Building the Kantorovich potential of three electrons on 9 sites of a face-centred cubic lattice

A finite lattice model has three electrons, at most one per site. With coordinates in units of 1/√2, the sites are A (3,1,0), B (3,0,1), C (2,1,1), D (1,2,1), E (3,2,1), F (2,0,2), G (0,2,2), H (2,2,2), J (1,3,2). The Coulomb pair energy 60/r is rounded to w = 60, 42, 35, 30, 27, 24, 23 at squared distances r² = 1, 2, 3, 4, 5, 6, 7. The mean occupations are ρ = A 0.2, B 0.2, C 0.3, D 0.4, E 0.3, F 0.2, G 0.5, H 0.4, J 0.5. A plan is a mixture of configurations (lists of occupied sites) with these means, and V is the least mean repulsion of any plan. No quantum state with these occupations has less.

The pair energies are
   B  C  D  E  F  G  H  J
A 60 60 35 60 35 23 35 24
B    60 30 42 60 23 35 23
C       60 60 60 35 60 35
D          42 35 60 60 60
E             35 27 60 35
F                30 42 27
G                   42 60
H                      60

Given any potential u on the sites, call a configuration's repulsion minus its sum of u its net energy. If c is the lowest of the 84 net energies, averaging gives V ≥ c + Σ u_i ρ_i. Start from the Hartree potential Σ_{j≠i} w_ij ρ_j, rounded: u = A 107, B 104, C 137, D 135, E 117, F 107, G 105, H 133, J 114. The lowest are BDH, DEF, with c = 125 − 104 − 135 − 133 = −247, so V ≥ −247 + 356.5 = 109.5.

If every lowest configuration has at most k electrons in a set S, but ρ(S) > k, raising u on S by δ gains δ(ρ(S) − k), until a fuller configuration ties. Each step scans many sets for an S with a large gain. It lists the configurations that are lowest, then one that ties with them soonest and its present net energy.
1. S = CDGJ has ρ = 1.7 but gets 1 from BDH, DEF. BDJ has 2 there, at 113 − 104 − 135 − 114 = −240, so δ = 7. Now u = (107, 104, 144, 142, 117, 107, 112, 133, 121), c = −254, V ≥ 114.4.
2. S = EGHJ has ρ = 1.7 but gets 1 from BDH, BDJ, DEF. AGH has 2 there, at 100 − 107 − 112 − 133 = −252, so δ = 2. Now u = (107, 104, 144, 142, 119, 107, 114, 135, 123), c = −256, V ≥ 115.8.
3. S = DEGHJ has ρ = 2.1 but gets 2 from AGH, BDH, BDJ, CEJ, CGH, DEF. DEJ has 3 there, at 137 − 142 − 119 − 123 = −247, so δ = 9. Now u = (107, 104, 144, 151, 128, 107, 123, 144, 132), c = −274, V ≥ 116.7.
4. S = FGJ has ρ = 1.2 but gets at most 1 from AGH, BDH, BDJ, CEJ, CGH, DEF, DEJ. EFJ has 2 there, at 97 − 128 − 107 − 132 = −270, so δ = 4. Now u = (107, 104, 144, 151, 128, 111, 127, 144, 136), c = −278, V ≥ 117.5.
5. S = ACDFGJ has ρ = 2.1 but gets 2 from AGH, BDJ, CEJ, CGH, DEF, DEJ, EFJ. CGJ has 3 there, at 130 − 144 − 127 − 136 = −277, so δ = 1. Now u = (108, 104, 145, 152, 128, 112, 128, 144, 137), c = −280, V ≥ 117.6.

The lowest configurations can now be mixed into ρ, and such a plan attains the bound:
probability | configuration | repulsion | sum of u
0.2 | AGH | 23 + 35 + 42 = 100 | 380
0.2 | BDJ | 30 + 23 + 60 = 113 | 393
0.2 | CGH | 35 + 60 + 42 = 137 | 417
0.1 | CGJ | 35 + 35 + 60 = 130 | 410
0.1 | DEF | 42 + 35 + 35 = 112 | 392
0.1 | DEJ | 42 + 60 + 35 = 137 | 417
0.1 | EFJ | 35 + 35 + 27 = 97 | 377
Hence V = 0.2·100 + 0.2·113 + 0.2·137 + 0.1·130 + 0.1·112 + 0.1·137 + 0.1·97 = 117.6, which is 60.42 below the mean field, Σ_{i<j} w_ij ρ_i ρ_j = 178.02. Relative to that 60.42, the gap was 13% initially, 5.3% after step 1, 1.5% after step 3 and 0.17% after step 4.